H₄³⁺ as a centred triangle, lowest π state: a lower bound from the local energy, built term by term

An electron moves around these fixed nuclei, with positions (x, y, z) in bohr:
  1: charge 1 at (0, 0, 0)
  2: charge 1 at (7, 0, 0)
  3: charge 1 at (−3.5, 6.06, 0)
  4: charge 1 at (−3.5, −6.06, 0)
E is the lowest level that is odd in z. In atomic units, without the constant repulsion between the nuclei, H = −∇²/2 + V, where V is the sum over the nuclei of −(charge)/(distance from the nucleus). The lowest such state is χ = z times a positive function, as it has no nodes beyond those that its symmetry forces. Since ∇²χ = 0, ∇²(χf) = χΔf, where Δf = ∇²f + 2∇χ·∇f/χ.
A variational calculation with many Gaussians gives E ≈ −0.5190 (computed). The task is to prove a lower bound without a basis set.

Terms that are alike share a coefficient, and are written as sums:
  Σ is over all the nuclei
  Σ_A is over nucleus 1
  Σ_B is over nuclei 2, 3 and 4
  Σ_K is over the pairs (1, 2), (1, 3) and (1, 4), 7.0 apart
Inside a sum, a is the electron's distance from the first nucleus and b from the second. So |∇a| = 1 and Δa = 4/a, and c = ∇a·∇b is the cosine of the angle between the directions to the two nuclei. Also r² = x² + y² + z².

The local energy of φ = χ exp(−S) is
  W = Hφ/φ = V + ΔS/2 − |∇S|²/2.
For any state ψ of this symmetry, integration by parts gives ⟨ψ|H − W|ψ⟩ = ∫|∇ψ − ψ∇φ/φ|²/2 ≥ 0, so E ≥ inf W (Barta's inequality). Here S must be finite inside the region. It may have cusps, but no kink across a surface, which would add a delta function to W. W is concave in the coefficients of S, so optimizing them is a convex problem with one constraint for each configuration, and only a few constraints are active. Adding a multiple of f to S changes W at the rate Δf/2 − ∇S·∇f. It can raise the best bound by at most its coefficient times the sum of these rates, weighted by the active constraints' Lagrange multipliers. Limits are for ε → 0⁺. Where W diverges, the constraint is that its leading coefficient is not negative, and the rates are those of that coefficient. The rates use the printed coefficients. Multipliers and optimized values are only computed. The multipliers add up to 1, apart from those where W diverges, and negligible ones are left out. “Proved” means that W ≥ the bound was verified for all configurations by interval arithmetic on boxes, with 1/r as a coordinate far away, and with each pole bounded through its coefficient. Proved bounds are rounded down, and the gaps and their percentages come from the bounds and E as printed.

Start with S = α Σ_A(a) + β Σ_B(a), a product of orbitals on all the nuclei. W's poles at the nuclei must not be negative, so α ≥ 1/2 and β ≥ 1/2. But far away all the ∇a are parallel, so |∇S|² tends to at least 4, and the best bound is only −2. S needs each cusp only near its own nucleus.

Each new term comes from a scan of simple ones, with additive constants sized from the variational calculation. Every candidate in turn is added, with all the coefficients roughly optimized, and one is picked by how close its bound comes to the computed E, with a penalty for a long formula. The other candidates shown are sampled afterwards, favouring those that gain, but leaving out any that beat it or nearly tie. Pairs of the candidates shown are tried too, though some may be skipped. A pair is kept only if it looks clearly better than those tried that include the term picked and have no tiny coefficient. The search also tries dropping a term that it added earlier. These tries are reported only when they are adopted.

Round 1. About 110 candidates are tried for a term γf, including these:
  f = z²/(3 + r²), Δf = 6/(3 + r²) − 18z²/(3 + r²)² + 8r²z²/(3 + r²)³.
  f = Σ_A(ln(30 + a²)), Δf = Σ_A(10/(30 + a²) − 4a²/(30 + a²)²).
  f = ln(2 Σ_A(exp(−0.4a)) + Σ_B(exp(−0.4a))).
  f = Σ_K(1/(30 + ab)), Δf = Σ_K(−4a/(b(30 + ab)²) − 4b/(a(30 + ab)²) − 2c/(30 + ab)² + 2a²/(30 + ab)³ + 2b²/(30 + ab)³ + 4abc/(30 + ab)³).
  f = Σ_K(ln(30 + (a − b)²)), Δf = Σ_K(8(a − b)/(a(30 + (a − b)²)) − 8(a − b)/(b(30 + (a − b)²)) + 4(1 − c)/(30 + (a − b)²) + 8(a − b)²(c − 1)/(30 + (a − b)²)²).
  f = Σ_B(ln(30 + a²)), Δf = Σ_B(10/(30 + a²) − 4a²/(30 + a²)²).
With all the coefficients optimized again:
  f | best γ | bound
  z²/(3 + r²) | no gain (meaning under about 1% of what is left to gain)
  Σ_A(ln(30 + a²)) | no gain
  ln(2 Σ_A(exp(−0.4a)) + Σ_B(exp(−0.4a))) | −1.2 | −0.528
  Σ_K(1/(30 + ab)) | −65 | −0.596
  Σ_K(ln(30 + (a − b)²)) | −1.1 | −0.561
  Σ_B(ln(30 + a²)) | no gain
Keep ln(2 Σ_A(exp(−0.4a)) + Σ_B(exp(−0.4a))), so that S = α Σ_A(a) + β Σ_B(a) + γ ln(2 Σ_A(exp(−0.4a)) + Σ_B(exp(−0.4a))).
With γ = −1.17, β = 0.1 and α = 0.072, E ≥ −0.528 is proved, which leaves a gap of 0.0090 to the computed E.
At the optimum, the active constraints are:
  (1) (−1.77, 0, 3.05), 3.5 from nucleus 1: multiplier 0.96
  (2) (−4.2, 7.2, 0), 1.3 from nucleus 3: multiplier 0.04
  (3) (ε, 0, 0), on nucleus 1: εW → 2α − 0.733γ − 1 (to three digits), multiplier 0.026

Round 2. About 100 candidates are tried for a term δf, including these:
  f = Σ_K(1/(a² + b²)), Δf = Σ_K(−20/(a² + b²)² + 8a²/(a² + b²)³ + 8b²/(a² + b²)³ + 16abc/(a² + b²)³).
  f = Σ_B(ln(3 + a²)), Δf = Σ_B(10/(3 + a²) − 4a²/(3 + a²)²).
  f = ln(Σ(exp(−0.5a))), for which, with m for the sum, ∇m = Σ((−0.5 exp(−0.5a))∇a), Δm = Σ((0.25 − 2/a) exp(−0.5a)) and Δf = Δm/m − |∇m|²/m².
  f = 1/(10 + r²), Δf = 8r²/(10 + r²)³ − 10/(10 + r²)².
  f = 1/Σ(a), for which, with m for the sum, ∇m = Σ((1)∇a), Δm = Σ(4/a) and Δf = 2|∇m|²/m³ − Δm/m².
The rates are left out, because not all their weighted sums are reliable.
With all the coefficients optimized again:
  f | best δ | bound
  Σ_K(1/(a² + b²)) | 0.85 | −0.5265
  Σ_B(ln(3 + a²)) | −0.14 | −0.5261
  ln(Σ(exp(−0.5a))) | 0.43 | −0.5242
  1/(10 + r²) | 1.8 | −0.5256
  1/Σ(a) | 12 | −0.5261
Keep ln(Σ(exp(−0.5a))), so that S = α Σ_A(a) + β Σ_B(a) + γ ln(2 Σ_A(exp(−0.4a)) + Σ_B(exp(−0.4a))) + δ ln(Σ(exp(−0.5a))).
With δ = 0.43, γ = −1.78, β = 0.1 and α = 0.045, E ≥ −0.5243 is proved, which leaves a gap of 0.0053.
At the optimum, the active constraints are:
  (1) (0, 0, 3.4), 3.4 from nucleus 1: multiplier 0.53
  (2) (−1.7, 2.9, 2.9), 4.4 from nucleus 1: multiplier 0.45
  (3) (−4.2, 7.3, 0), 1.4 from nucleus 3: multiplier 0.02
  (4) (ε, 0, 0), on nucleus 1: εW → 2α − 0.733γ − 0.917δ − 1 (to three digits), multiplier 0.034

Round 3. About 90 candidates are tried for a term ηf, including these:
  f = Σ_K(1/(a² + b²)).
  f = ln(0.5 Σ_A(exp(−0.25a)) + Σ_B(exp(−0.25a))).
  f = Σ_K(ab/(a + b)), Δf = Σ_K(4a/(b(a + b)) + 4b/(a(a + b)) + 2c/(a + b) − 2a(3 + c)/(a + b)² − 2b(3 + c)/(a + b)² + 4ab(1 + c)/(a + b)³).
  f = Σ_K(ab/(10 + a + b)), Δf = Σ_K(4a/(b(10 + a + b)) + 4b/(a(10 + a + b)) + 2c/(10 + a + b) − 2a(3 + c)/(10 + a + b)² − 2b(3 + c)/(10 + a + b)² + 4ab(1 + c)/(10 + a + b)³).
  f = Σ_K(ln(a² + b²)), Δf = Σ_K(20/(a² + b²) − 4a²/(a² + b²)² − 4b²/(a² + b²)² − 8abc/(a² + b²)²).
  f = Σ_K((a − b)⁴), Δf = Σ_K(16(a − b)³/a − 16(a − b)³/b + 24(1 − c)(a − b)²).
  f = 1/Σ(a).
With all the coefficients optimized again:
  f | rates at (1), (2), (3), (4) | weighted sum | best η | bound
  Σ_K(1/(a² + b²)) | 0.0021, 0.00031, 0.0031, 0 | 0.0013 | 0.68 | −0.5234
  ln(0.5 Σ_A(exp(−0.25a)) + Σ_B(exp(−0.25a))) | 0.024, −0.0081, −0.10, −0.24 | −0.0011 | no gain
  Σ_K(ab/(a + b)) | −0.16, −0.13, −0.26, 6.0 | 0.056 | 0.0072 | −0.5240
  Σ_K(ab/(10 + a + b)) | −0.056, −0.057, −0.32, 2.5 | 0.023 | 0.054 | −0.5237
  Σ_K(ln(a² + b²)) | −0.045, −0.0047, −0.34, 0 | −0.033 | −0.063 | −0.5225
  Σ_K((a − b)⁴) | 410, 93, −1500, −8200 | −50 | no gain
  1/Σ(a) | 0.00038, 0.00023, 0.0012, −0.0045 | 0.00018 | 17 | −0.5217
Keep 1/Σ(a), so that S = α Σ_A(a) + β Σ_B(a) + γ ln(2 Σ_A(exp(−0.4a)) + Σ_B(exp(−0.4a))) + δ ln(Σ(exp(−0.5a))) + η/Σ(a).
With η = 17, δ = 0.48, γ = −1.99, β = 0.1147 and α = 0.0294, E ≥ −0.5218 is proved, which leaves a gap of 0.0028.
At the optimum, the active constraints are:
  (1) (−1.55, 2.65, 2.54), 4.0 from nucleus 1: multiplier 0.76
  (2) (−0.1, 0, 5.4), 5.4 from nucleus 1: multiplier 0.14
  (3) (−3, 0, 0), 3.0 from nucleus 1: multiplier 0.06
  (4) (−6, 10.3, 0), 4.9 from nucleus 3: multiplier 0.04
  (5) (ε, 0, 0), on nucleus 1: εW → 2α − 0.733γ − 0.917δ − 0.00454η − 1 (to three digits), multiplier 0.042

Round 4. About 80 candidates are tried for a term ζf, including these:
  f = Σ_A(√(10 + a²)), Δf = Σ_A(5/√(10 + a²) − a²/((10 + a²)√(10 + a²))).
  f = Σ_B(ln(10 + a²)), Δf = Σ_B(10/(10 + a²) − 4a²/(10 + a²)²).
  f = ln(2 Σ_A(exp(−a)) + Σ_B(exp(−a))).
  f = Σ_K((a − b)³), Δf = Σ_K(−12a²/b + 48a + 12b²/a − 48b − 12ac + 12bc).
  f = ln(Σ(1/(20 + a)⁴)), for which, with m for the sum, ∇m = Σ((−4/(20 + a)⁵)∇a), Δm = Σ(20/(20 + a)⁶ − 16/(a(20 + a)⁵)) and Δf = Δm/m − |∇m|²/m².
One more from the sample is left out, because its weighted sum of rates is unreliable.
With all the coefficients optimized again:
  f | rates at (1), (2), (3), (4), (5) | weighted sum | best ζ | bound
  Σ_A(√(10 + a²)) | 0.030, −0.26, 0.16, −0.69, 0 | −0.032 | −0.0056 | −0.52159
  Σ_B(ln(10 + a²)) | 0.058, −0.15, 0.10, −0.32, 0 | 0.016 | 0.051 | −0.52143
  ln(2 Σ_A(exp(−a)) + Σ_B(exp(−a))) | 0.13, 0.34, −0.11, 0.48, −2.0 | 0.075 | 0.015 | −0.52106
  Σ_K((a − b)³) | −5.4, −38, 16, −41, 880 | 27 | 0.0000067 | −0.52162
  ln(Σ(1/(20 + a)⁴)) | −0.0059, 0.043, −0.019, 0.083, −0.21 | −0.0051 | −0.079 | −0.52157
Keep ln(2 Σ_A(exp(−a)) + Σ_B(exp(−a))), so that S = α Σ_A(a) + β Σ_B(a) + γ ln(2 Σ_A(exp(−0.4a)) + Σ_B(exp(−0.4a))) + δ ln(Σ(exp(−0.5a))) + η/Σ(a) + ζ ln(2 Σ_A(exp(−a)) + Σ_B(exp(−a))).
With ζ = 0.015, η = 17, δ = 0.56, γ = −2.12, β = 0.113 and α = 0.0336, E ≥ −0.5211 is proved, which leaves a gap of 0.0021.
At the optimum, the active constraints are:
  (1) (0, 0, 2.94), 2.9 from nucleus 1: multiplier 0.65
  (2) (−2, 3.4, 1.8), 3.5 from nucleus 3: multiplier 0.21
  (3) (−5.7, 9.9, 0), 4.4 from nucleus 3: multiplier 0.1
  (4) (−2.6, 0, 1.4), 3.0 from nucleus 1: multiplier 0.04

Round 5. About 70 candidates are tried for a term κf, including these:
  f = z²/(10 + r²)², Δf = 6/(10 + r²)² − 36z²/(10 + r²)³ + 24r²z²/(10 + r²)⁴.
  f = ln(Σ(1/(5 + a))), for which, with m for the sum, ∇m = Σ((−1/(5 + a)²)∇a), Δm = Σ(2/(5 + a)³ − 4/(a(5 + a)²)) and Δf = Δm/m − |∇m|²/m².
  f = Σ_A(1/(10 + a²)), Δf = Σ_A(8a²/(10 + a²)³ − 10/(10 + a²)²).
  f = Σ_A(ln(3 + a²)), Δf = Σ_A(10/(3 + a²) − 4a²/(3 + a²)²).
  f = ln(Σ(1/(5 + a²))), for which, with m for the sum, ∇m = Σ((−2a/(5 + a²)²)∇a), Δm = Σ(8a²/(5 + a²)³ − 10/(5 + a²)²) and Δf = Δm/m − |∇m|²/m².
One more from the sample is left out, because its weighted sum of rates is unreliable.
With all the coefficients optimized again:
  f | rates at (1), (2), (3), (4) | weighted sum | best κ | bound
  z²/(10 + r²)² | −0.0087, 0.0018, 0.00015, 0.0045 | −0.0051 | −0.018 | −0.52100
  ln(Σ(1/(5 + a))) | 0.0027, −0.016, 0.044, −0.0074 | 0.0025 | 0.052 | −0.52099
  Σ_A(1/(10 + a²)) | 0.0012, 0.0013, 0.00095, 0.00011 | 0.0012 | 0.55 | −0.52084
  Σ_A(ln(3 + a²)) | −0.0026, −0.0073, −0.13, 0.029 | −0.015 | −0.033 | −0.52085
  ln(Σ(1/(5 + a²))) | 0.018, −0.057, 0.16, −0.0086 | 0.015 | 0.040 | −0.52067
Keep ln(Σ(1/(5 + a²))), so that S = α Σ_A(a) + β Σ_B(a) + γ ln(2 Σ_A(exp(−0.4a)) + Σ_B(exp(−0.4a))) + δ ln(Σ(exp(−0.5a))) + η/Σ(a) + ζ ln(2 Σ_A(exp(−a)) + Σ_B(exp(−a))) + κ ln(Σ(1/(5 + a²))).
With κ = 0.04, ζ = 0.02, η = 14.5, δ = 0.49, γ = −2.016, β = 0.1101 and α = 0.053, E ≥ −0.52076 is proved, which leaves a gap of 0.0018.

So far, S = 0.053 Σ_A(a) + 0.1101 Σ_B(a) − 2.016 ln(2 Σ_A(exp(−0.4a)) + Σ_B(exp(−0.4a))) + 0.49 ln(Σ(exp(−0.5a))) + 14.5/Σ(a) + 0.02 ln(2 Σ_A(exp(−a)) + Σ_B(exp(−a))) + 0.04 ln(Σ(1/(5 + a²)))
gives E ≥ −0.52076. The gap is 0.34% of the binding energy, −E.

The search went further. Those steps are left out, as each gained little or was not proved, but they did lead to a better bound. The best one proved is E ≥ −0.52038, which leaves a gap of 0.0014, and comes from
  S = 0.0183 Σ_A(a) + 0.12246 Σ_B(a) − 2.144 ln(2 Σ_A(exp(−0.4a)) + Σ_B(exp(−0.4a))) + 0.56 ln(Σ(exp(−0.5a))) + 18.4/Σ(a) + 0.036 ln(2 Σ_A(exp(−a)) + Σ_B(exp(−a))) + 0.013 ln(Σ(1/(5 + a²))) − 0.014 Σ_K(ln(10 + (a − b)²)) + 0.07 Σ_K(a/(3 + b)).